How densely can bosons fill a Landau level with some angular momenta forbidden?

Two species of bosons, in equal numbers, occupy one Landau level of the infinite plane, with magnetic length 1, and m is a pair's relative angular momentum. We bound the greatest filling ν, in particles per flux quantum, at which (a) no like pair has m = 0 or 2, and no unlike pair m = 3; (b) no like pair has m = 0 or 4, and no unlike pair m = 1 or 3; (c) no like pair has m = 0, 2 or 4, and no unlike pair m = 1, 2 or 3.

Ceilings on ν are rounded up, and ratios come from the printed numbers.

A particle has on average aₘ ≥ 0 partners of relative angular momentum m in its own species, and bₘ ≥ 0 in the other. The guiding centres Rⱼ have three nonnegative structure factors s = ⟨|Σⱼσⱼ exp(ik·Rⱼ)|²⟩/N, averaged over angles. In s₊, σ = 1 and the mean density's peak is removed; in s₋, σ = ±1 by species; and in sₓ, σ flips the species. With [f] = ∫s f exp(−x/2) dx, x = k² and Laguerre's Lₘ(x),

aₘ = ν − 2(−1)ᵐ + ([Lₘ]₊ + [Lₘ]₋)/2, bₘ = ν + ([Lₘ]₊ − [Lₘ]₋)/2, [Lₘ]ₓ = (−1)ᵐ(2 + bₘ).

The last relation holds because swapping a pair's labels is, by the statistics, swapping its positions. Likewise aₘ = 0 for odd m. A nonnegative function has a nonnegative moment, and adding amplitudes until only ν is left caps ν. Interval arithmetic proves each inequality for all x ≥ 0.

(a) a₀ = a₂ = b₃ = 0. Laughlin's Π(zᵢ − zⱼ)⁴, with the species apart, reaches ν = 1/4.
W₊ = 0.56L₀ + 0.255L₁ + 0.155L₂ + 0.04L₃ − 0.005L₅ = 1.005 − 0.66x + 0.225x²/2 + 0.01x³/6 − 0.025x⁴/24 + 0.005x⁵/120 ≥ 0
W₋ = W₊ ≥ 0

x | 0.5 | 1 | 2 | 2.7 | 3.2 | 7 | 10.4 | 14.1
W₊ | 0.703 | 0.458 | 0.133 | 0.027 | 0.004 | 0.668 | 1.067 | 0.786

So 0 ≤ [W₊]₊ + [W₋]₋ = 1.7 − 2.01ν, and ν ≤ 0.8458.

(b) a₀ = a₄ = b₁ = b₃ = 0. Halperin's state, with powers 6 (like) and 4 (unlike), reaches ν = 1/5.
W₊ = 0.865L₀ + 0.155L₁ − 0.02L₃ = 1 − 0.095x − 0.06x²/2 + 0.02x³/6 ≥ 0
W₋ = W₊ ≥ 0

x | 0.5 | 0.9 | 2 | 4 | 7 | 7.4 | 10 | 15
W₊ | 0.945 | 0.893 | 0.717 | 0.353 | 0.008 | 0.005 | 0.383 | 4.075

So 0 ≤ [W₊]₊ + [W₋]₋ = 2.92 − 2ν, and ν ≤ 1.4600.

(c) a₀ = a₂ = a₄ = b₁ = b₂ = b₃ = 0. Halperin's state, with powers 6 (like) and 4 (unlike), reaches ν = 1/5.
W₊ = 0.41575L₀ + 0.2371L₁ + 0.17215L₂ + 0.1019L₃ + 0.05775L₄ + 0.018L₅ − 0.00265L₇ = 1 − 1.18955x + 0.9487x²/2 − 0.42015x³/6 + 0.055x⁴/24 + 0.03765x⁵/120 − 0.01855x⁶/720 + 0.00265x⁷/5040 ≥ 0
W₋ = 0.41605L₀ + 0.2425L₁ + 0.16785L₂ + 0.0932L₃ + 0.05785L₄ + 0.019L₅ − 0.00255L₇ = 0.9939 − 1.16635x + 0.931x²/2 − 0.42535x³/6 + 0.0636x⁴/24 + 0.03455x⁵/120 − 0.01785x⁶/720 + 0.00255x⁷/5040 ≥ 0
Y = 0.0003L₀ − 0.0001L₁ + 0.0001L₂ − 0.0001L₃ + 0.0001L₄ − 0.0001L₅ − 0.0001L₇ = 0.0001 + 0.001x − 0.0027x²/2 + 0.0042x³/6 − 0.0039x⁴/24 + 0.0022x⁵/120 − 0.0007x⁶/720 + 0.0001x⁷/5040 ≥ 0

x | 0.5 | 1 | 2 | 2.2 | 4 | 7 | 7.7 | 8.2
W₊ | 0.515 | 0.217 | 0.003 | 0.0003 | 0.161 | 0.075 | 0.018 | 0.003
W₋ | 0.518 | 0.225 | 0.006 | 0.0003 | 0.119 | 0.025 | 0.002 | 0.023
Y | 0.0003 | 0.0003 | 0.0002 | 0.0003 | 0.001 | 0.001 | 0.002 | 0.002

So 0 ≤ [W₊]₊ + [W₋]₋ + [Y]ₓ + 0.0009b₅ = 1.1636 − 2ν, and ν ≤ 0.5818.

Optimized ceilings on ν follow, first from the pair constraints up to a given m, and last with one group of them left out.

Constraints | (a) | (b) | (c) | Time
m ≤ 3 | 1.0001 | – | – | 0.04 s
m ≤ 4 | – | 1.4575 | 0.6603 | 0.06 s
m ≤ 5 | 0.8250 | 1.3921 | 0.6603 | 0.07 s
m ≤ 7 | 0.8032 | 1.3895 | 0.5794 | 0.1 s
m ≤ 11 | 0.7971 | 1.3835 | 0.5626 | 0.2 s
m ≤ 15 | 0.7969 | 1.3787 | 0.5555 | 0.5 s
m ≤ 19 | 0.7968 | 1.3786 | 0.5550 | 0.4 s
m ≤ 19 without the statistics' zeros | 1.7420 | 1.7225 | 1.0001 | –
m ≤ 19 without aₘ ≥ 0 | 0.8197 | 1.3858 | 0.5758 | –
m ≤ 19 without bₘ ≥ 0 | 0.7969 | 1.3786 | 0.5550 | –
m ≤ 19 without sₓ ≥ 0 | 0.7968 | 1.3786 | 0.5550 | –

So the greatest filling lies (a) between 1/4 and 0.7968, a ratio of 3.19; (b) between 1/5 and 1.3786, a ratio of 6.89; (c) between 1/5 and 0.5550, a ratio of 2.78. With pair constraints alone, the relaxations' optima begin with these uncertified amplitudes, where 0 means under 0.0005:

m | 0 | 1 | 2 | 3 | 4 | 5 | 6 | 7 | 8 | 9
(a) aₘ | 0 | 0 | 0 | 0 | 5.89 | 0 | 0 | 0 | 0 | 0
(a) bₘ | 1.11 | 0.01 | 1.33 | 0 | 1.74 | 1.87 | 0.003 | 0 | 1.03 | 0.002
(b) aₘ | 0 | 0 | 5.45 | 0 | 0 | 0 | 2.04 | 0 | 8.06 | 0
(b) bₘ | 1.63 | 0 | 3.85 | 0 | 1.71 | 0.01 | 1.91 | 1.02 | 4.27 | 0.01
(c) aₘ | 0 | 0 | 0 | 0 | 0 | 0 | 5.94 | 0 | 0 | 0
(c) bₘ | 1.11 | 0 | 0 | 0 | 1.59 | 0.0008 | 2.36 | 0.003 | 0.72 | 0.0008